Weighted clusters for the spin-1/2 J–Q model on a four-coordinated hexagonal net, J = (1, 1), Q = 1

Spins 1/2 sit on an infinite four-coordinated hexagonal net. Its 3D cell has six sites (A1 to A6), and A2(1,0,0) is A2 shifted by (1,0,0) cells. Each cell's twelve bonds form two symmetry classes:
class 1, J₁ = 1: A1–A2, A1–A2(1,0,0), A3–A6, A3–A6(−1,−1,0), A4–A5, A4–A5(0,1,0) (making chains)
class 2, J₂ = 1: A1–A4(0,−1,−1), A1–A6(−1,−1,0), A2–A3, A2–A5(−1,0,−1), A3–A4, A5–A6 (making chains)
H = Σ J Sᵢ·Sⱼ − Q Σ R counts each bond once, with Q = 1 and ħ = 1. Each cell has a term R on the rings A1–A2–A3–A6(−1,−1,0), A1–A2(1,0,0)–A5(0,0,−1)–A4(0,−1,−1) and A3–A4–A5–A6. On a ring 1–2–3–4, R = Π₁₂Π₃₄ + Π₁₄Π₂₃, with the singlet projector Πᵢⱼ = 1/4 − Sᵢ·Sⱼ. Bound the ground-state energy per site, e.

Bounds are rounded outwards (lower ones down, upper ones up). Unless stated otherwise, gaps and percentages come from the printed numbers.

Let c₁, c₂ be the means of ⟨S·S⟩ over each class and r that of ⟨R⟩ over the rings. Then e = c₁ + c₂ − 0.5 r. One bond has S·S = −3/4, 1/4 at total spin 0, 1, with levels −0.75, 0.25. R lies between 0 and 3/2. Term by term, e ≥ −2 × 0.75 − (1/2) × 1.5 = −2.2500.

Any state bounds e from above. These repeat a unit along the given cell vectors, perhaps with commuting or disjoint gates on top, so that interval arithmetic can evaluate them on the infinite lattice.
optimized unit | repeated by | e ≤
six unentangled spins | (1,0,0) (0,1,0) (0,0,1) | −0.75 + 10⁻⁶
one 12-site cluster | (1,0,0) (0,1,0) (0,0,2) | −0.9436
one 12-site cluster joined by three 4-site gates | (1,0,0) (0,1,0) (0,0,2) | −1.0284

For Anderson's cluster bound, spread one cell's total couplings, 6 for c₁, 6 for c₂ and −3 for r, over the matching terms in a cluster, to make an operator W. Averaged over its symmetry copies, ⟨W⟩ = 6e in the ground state, so e ≥ λ/6 for its lowest eigenvalue λ. The weights can be tuned, and other terms added with weights that cancel over equivalent places, since neither changes that average. These are six of 43 clusters tried with tuned weights, each the best trade-off of bound and simplicity in its size range, except III, picked as a weaker contrast:
I, a square with two of its eight neighbours: A1, A2, A3, A6(−1,−1,0), A3(−1,−1,0), A1(−1,0,0)
II, A1 with its four neighbours and two further sites: A1, A2, A2(1,0,0), A4(0,−1,−1), A6(−1,−1,0), A3, A5(0,0,−1)
III, a square with four of its eight neighbours: A1, A2, A3, A6(−1,−1,0), A4, A4(0,−1,−1), A5(−1,−1,0), A5(−1,0,−1)
IV, A1 with its four neighbours and six further sites: A1, A2, A2(1,0,0), A4(0,−1,−1), A6(−1,−1,0), A3, A5(0,0,−1), A3(1,0,0), A5(−1,0,−1), A1(1,0,0), A1(−1,0,0)
V, A1 with its four neighbours and eight further sites: A1, A2, A2(1,0,0), A4(0,−1,−1), A6(−1,−1,0), A3, A5(0,0,−1), A3(1,0,0), A5(−1,0,−1), A1(1,0,0), A1(−1,0,0), A3(0,−1,−1), A5(−1,−1,0)
VI, a square with its eight neighbours and four further sites: A1, A2, A3, A6(−1,−1,0), A6, A1(−1,0,0), A2(1,0,0), A3(−1,−1,0), A4, A4(0,−1,−1), A5(−1,−1,0), A5(−1,0,−1), A5, A5(0,0,−1), A4(−1,−1,0), A4(−1,−1,−1)

The table has certified lower bounds on e, with the number of free weights in brackets. The gap is from a row's best bound to the best trial state's energy, relative to 0.9659, that state's depth below the infinite-temperature energy −0.0625.
cluster | sites | bonds by class | equal weights | tuned weights | added pair terms | added four-site terms | gap | seconds
I | 6 | 4+2 | −1.5602 | −1.5135 (1) | −1.5094 (2) | none free | 50% | <0.1
II | 7 | 4+4 | −1.4020 | −1.1878 (2) | −1.1719 (3) | none free | 15% | 0.1
III | 8 | 2+6 | −1.5244 | −1.5074 (1) | none free | none free | 50% | 0.2
IV | 11 | 6+6 | −1.2828 | −1.1603 (4) | −1.1419 (13) | −1.1386 (109) | 11% | 17
V | 13 | 6+8 | −1.2418 | −1.1479 (5) | −1.1187 (17) | not run | 9.3% | 2
VI | 16 | 10+10 | −1.4407 | −1.1457 (5) | −1.1274 (10) | not run | 10% | 23
On V, tuned weights close 44% of the gap from −1.2418 and added pair terms 14%. The 7 sites of II beat the 8 of III by 0.3355.

Number the sites of V from 1 to 13. Each row's terms share its weight evenly.
for | terms | equal weight | mean in a ground state of that W | tuned weight
c₁ | 1–2, 1–3 | 2 | −0.369 | 5.4
c₁ | 2–11, 3–10 | 2 | −0.329 | 2.3
c₁ | 4–7, 5–6 | 2 | −0.557 | −1.7
c₂ | 1–4, 1–5 | 1.5 | −0.297 | 3.3
c₂ | 2–6, 3–7 | 1.5 | −0.378 | −0.2
c₂ | 2–9, 3–8 | 1.5 | −0.263 | 2.2
c₂ | 4–12, 5–13 | 1.5 | −0.248 | 0.7
r | 1–2–6–5, 1–3–7–4 | −3 | 1.054 | −3
Equal weights let c₁ be −0.557 on 4–7 but −0.329 on the equivalent 2–11. Tuning gives these two terms the weights −0.85 and 1.2, and both means become −0.353 in a mixture of the tuned W's lowest states. For total Sᶻ = 1/2, 3/2, 5/2, 7/2, 9/2, W's lowest levels are −6.8874, −6.8874, −6.8874, −6.2338, −4.7020, and no other sector goes below the least of them. With these rounded weights, interval Cholesky factorization proves W ≥ −6.8874, so e ≥ −1.1479.

That optimum still tells apart operators that the lattice makes equivalent. Added terms equalize the sets (a), (b) and (c) in turn, each the best of up to four tried, using seven of the twelve further free weights.
set | added terms | mean just before its turn | weight
(a) | S·S on 1–12, 1–13 | 0.156 | −1.67
(a) | S·S on 4–5 | 0.205 | 0.87
(a) | S·S on 6–9, 7–8 | 0.234 | 0.8
(b) | S·S on 1–6, 1–7 | 0.181 | −1.86
(b) | S·S on 2–5, 3–4 | 0.208 | 0.96
(b) | S·S on 8–10, 9–11 | 0.241 | 0.9
(c) | S·S on 1–8, 1–9 | 0.171 | −1.38
(c) | S·S on 2–4, 3–5 | 0.198 | 0.47
(c) | S·S on 6–11, 7–10 | 0.231 | 0.57
(c) | S·S on 6–13, 7–12 | 0.221 | 0.34
The eight earlier weights are now 5.9, 2.25, −2.15, 3.87, −0.29, 2.13, 0.29, −3. With this rounding, W ≥ −6.7222, so e ≥ −1.1204, a gain of 0.0275. With unrounded weights, the three steps bring 53.0%, 23.5% and 23.5% of the gain. The table's −1.1187 comes from a separate certificate, with all 17 free weights tuned to seven decimals.

The best lower bound is the table's entry for V with added pair terms, whose certificate isn't printed. So −1.1187 ≤ e ≤ −1.0284, which is 0.2784 to 0.3687 below the unentangled state's −0.75. Diagonalizing 18 sites with periods (2,1,0) (1,2,0) (0,0,1) gives an uncertified −1.0977.
uncertified mean | optimum of cluster V | best trial state | difference × coefficient in e
c₁ | −0.3388 | −0.3234 | 0.0154
c₂ | −0.3458 | −0.3247 | 0.0211
r | 0.8682 | 0.7606 | 0.0538
The last column adds up to 0.0903, which is cluster V's gap.

Retuning cluster V, without added terms, at other values of Q gives these bounds, beside its uncertified means:
Q | e ≥ | c₁ | c₂ | r
0.25 | −0.8206 | −0.36 | −0.35 | 0.85
0.5 | −0.9280 | −0.36 | −0.35 | 0.87
0.75 | −1.0373 | −0.36 | −0.35 | 0.88
1.25 | −1.2594 | −0.35 | −0.35 | 0.90
1.5 | −1.3716 | −0.35 | −0.35 | 0.90
2 | −1.5974 | −0.35 | −0.34 | 0.91
Used as a trial state at another Q, the original ground state has energy e + (−0.5 r)(Q − 1), which can't be below that row's bound. Since e ≤ −1.0284, Q = 2 gives r ≤ (−1.5974 + 1.0284)/(−0.5) ≤ 1.138 and Q = 0.25 gives r ≥ (−0.8206 + 1.0284)/0.375 ≥ 0.554.